Rydberg blockade on an icosahedron, at detuning Δ = 0

Among 12 atoms, the blockaded pairs are the path 1–2–…–12, 1–3, 1–6, 1–10, 1–12, 2–4, 2–9, 2–10, 3–5, 3–6, 4–8, 4–9, 5–7, 5–8, 6–12, 7–11, 7–12, 8–11, 9–11, 10–12. No such pair may be doubly excited. In units of half the Rabi frequency, H = −Σ σˣᵢ − Δk on the allowed configurations, where k counts excited atoms and Δ = 0. Bound the lowest energy E₀.

Bounds, including those on Hψ/ψ, ⟨k⟩ and the cliques' levels, are rounded outwards (lower ones down, upper ones up). Widths come from the printed bounds.

Keeping the blockade only inside the cliques {1,3,6}, {2,9,10}, {4,5,8}, {7,11,12} enlarges the space, which can only lower the energy. Each clique is then a superatom whose drive grows as √size, with lowest level −√3 > −1.733, so E₀ ≥ −4×1.733 = −6.932.

Off-diagonal elements are ≤ 0, so E₀ ≥ min Hψ/ψ for any ψ > 0 (Barta). The N(k) configurations with k excitations leave at most F(k) atoms free to be excited. Take ψ = 0.5ᵏ. Then Hψ/ψ (last column) is lowest for an excited set that leaves the most free:
k | N | such a set | its free atoms | F | −k/0.5 − 0.5F ≥
0 | 1 | {} | {1…12} | 12 | −6
1 | 12 | {1} | {4,5,7,8,9,11} | 6 | −5
2 | 36 | {1,4} | {7,11} | 2 | −5
3 | 20 | {1,4,7} | {} | 0 | −6
So this ψ gives E₀ ≥ −6.00. From above, ψ = 0.45ᵏ weights the rows by N×0.2025ᵏ ≈ 1, 2.43, 1.48, 0.166. The unrounded weights give ⟨k⟩ ≥ 1.159, so E₀ ≤ −(2/0.45)⟨k⟩ ≤ −5.15.

Now let ψ be any function of k. Barta gives E₀ ≥ −5.24 if every ratio r(k) = ψ(k+1)/ψ(k) has F(k)r(k) ≤ 5.24 − k/r(k−1). Rounding each down:
  r(0) = 5.24/12 → 0.436
  r(1) = (5.24 − 1/0.436)/6 → 0.491
  r(2) = (5.24 − 2/0.491)/2 → 0.583
and finally 5.24 − 3/0.583 ≈ 0.094 ≥ 0. This is a tridiagonal eigenproblem with squared off-diagonals (k+1)F(k) = 12, 12, 6. Rayleigh's upper bound replaces F(k) by its mean (k+1)N(k+1)/N(k), giving 12, 2²×36/12 ≈ 12.0, 3²×20/36 ≈ 5.00.

Barta's and Rayleigh's bounds, each optimized separately, with parameters counted after symmetry and widths relative to the 5.18404 that driving provably gains:
  ψ(k), from the two tridiagonal eigenvalues (3 parameters): [−5.2316, −5.1727], 1.1%
  × a factor per free atom (4 parameters): [−5.18405, −5.18404], <0.001%
  eigenvector (all 69 configurations): [−5.18405, −5.18404]

Eigenvectors also give E₀ ≥ −4.8885 at Δ = −0.25 and −5.5034 at 0.25. By concavity in Δ, the ground state's ⟨k⟩ lies between 4(5.18404 − 4.8885) = 1.18216 and 4(5.5034 − 5.18404) = 1.27744.